Anticommutation bounds for Ising bonds with mixed axes on a trivalent cage of 3 triangles, 1 quadrilateral, 3 pentagons, 1 hexagon and 2 heptagons

With Pauli matrices X, Y, Z on 16 sites, H is the sum of
XᵢXⱼ on i–j = 1–9, 1–10, 2–3, 2–15, 3–4, 3–5, 4–5, 4–7, 6–7, 7–8, 8–12, 9–10, 11–12, 13–14, 15–16
ZᵢZⱼ on i–j = 1–2, 5–6, 6–13, 8–9, 10–11, 11–16, 12–13, 14–15, 14–16
Bound its lowest eigenvalue E₀.

Bounds, including those on the stars' eigenvalues, are rounded outwards (lower ones down, upper ones up). Percentages come from the printed bounds.

The 24 terms alone give E₀ ≥ −24×1 = −24. If strings P anticommute in pairs, (Σ cP)² = Σ c². Split H into such groups, and add up their minima:
  X₂X₃ + Z₁Z₂ ≥ −√2
  X₂X₁₅ + Z₁₄Z₁₅ ≥ −√2
  X₃X₅ + Z₅Z₆ ≥ −√2
  X₆X₇ + Z₆Z₁₃ ≥ −√2
  X₇X₈ + Z₈Z₉ ≥ −√2
  X₈X₁₂ + Z₁₂Z₁₃ ≥ −√2
  X₉X₁₀ + Z₁₀Z₁₁ ≥ −√2
  X₁₁X₁₂ + Z₁₁Z₁₆ ≥ −√2
  X₁₃X₁₄ + Z₁₄Z₁₆ ≥ −√2
  the 6 terms left, one by one, ≥ −6
So E₀ ≥ −6×1 − 9×√2 ≥ −18.728.

Halving some terms between two groups does better:
  X₁X₉ + 0.5Z₈Z₉ ≥ −√1.25
  X₁X₁₀ + 0.5Z₁Z₂ ≥ −√1.25
  X₂X₃ + 0.5Z₁Z₂ ≥ −√1.25
  X₂X₁₅ + Z₁₄Z₁₅ ≥ −√2
  X₃X₄ ≥ −1
  X₃X₅ + 0.5Z₅Z₆ ≥ −√1.25
  X₄X₅ + 0.5Z₅Z₆ ≥ −√1.25
  X₄X₇ ≥ −1
  X₆X₇ + Z₆Z₁₃ ≥ −√2
  X₇X₈ + 0.5Z₈Z₉ ≥ −√1.25
  X₈X₁₂ + 0.5Z₁₂Z₁₃ ≥ −√1.25
  X₉X₁₀ + Z₁₀Z₁₁ ≥ −√2
  X₁₁X₁₂ + 0.5Z₁₂Z₁₃ ≥ −√1.25
  X₁₃X₁₄ + Z₁₄Z₁₆ ≥ −√2
  X₁₅X₁₆ + Z₁₁Z₁₆ ≥ −√2
So E₀ ≥ −8×√1.25 − 5×√2 − 2×1 ≥ −18.016.

Or split H into stars, each with half of each of one site's bonds. Their lowest eigenvalues are at least −1.119 for {1,2,5,6,8…16} and −1.5 for {3,4,7}, so E₀ ≥ −19.047.

From above, take a stabilizer state with X₁X₉ = X₂X₃ = X₂X₁₅ = X₃X₄ = X₄X₇ = X₇X₈ = Z₅Z₆ = Z₆Z₁₃ = Z₁₀Z₁₁ = Z₁₁Z₁₆ = Z₁₂Z₁₃ = Z₁₄Z₁₆ = −1. The other 12 terms average 0, as each anticommutes with one of these (X₁X₁₀ with Z₁₀Z₁₁, X₃X₅ with Z₅Z₆, X₄X₅ with Z₅Z₆, X₆X₇ with Z₅Z₆, X₈X₁₂ with Z₁₂Z₁₃, X₉X₁₀ with Z₁₀Z₁₁, X₁₁X₁₂ with Z₁₀Z₁₁, X₁₃X₁₄ with Z₆Z₁₃, …). So E₀ ≤ −12×1 = −12.

A Lanczos vector on 65,536 states certifies E₀ ≤ −14.07869. Relative to that upper bound, the groups are 28% off, the stars 35% and the stabilizer state 15%. A moment bound minimizes ⟨H⟩ requiring only ⟨O†O⟩ ≥ 0, for O in the span of 1 and:
  the 48 single Paulis (83 moments after symmetry): E₀ ≥ −21.001, 49% off
  the 24 terms, knowing only which anticommute (Lovász): E₀ ≥ −17.878, 27% off
  the terms, with their true products (268 moments): E₀ ≥ −15.050, 6.9% off
  + all strings on a site or bond (620 moments, 0.3 s): E₀ ≥ −14.514, 3.1% off
  + products of touching terms (1243 moments, 1 s): E₀ ≥ −14.140, 0.44% off

Uncertified means of each type of term:
term | Lovász | last relaxation | a ground state
XX | −0.845 | −0.520 | −0.515
ZZ | −0.577 | −0.704 | −0.705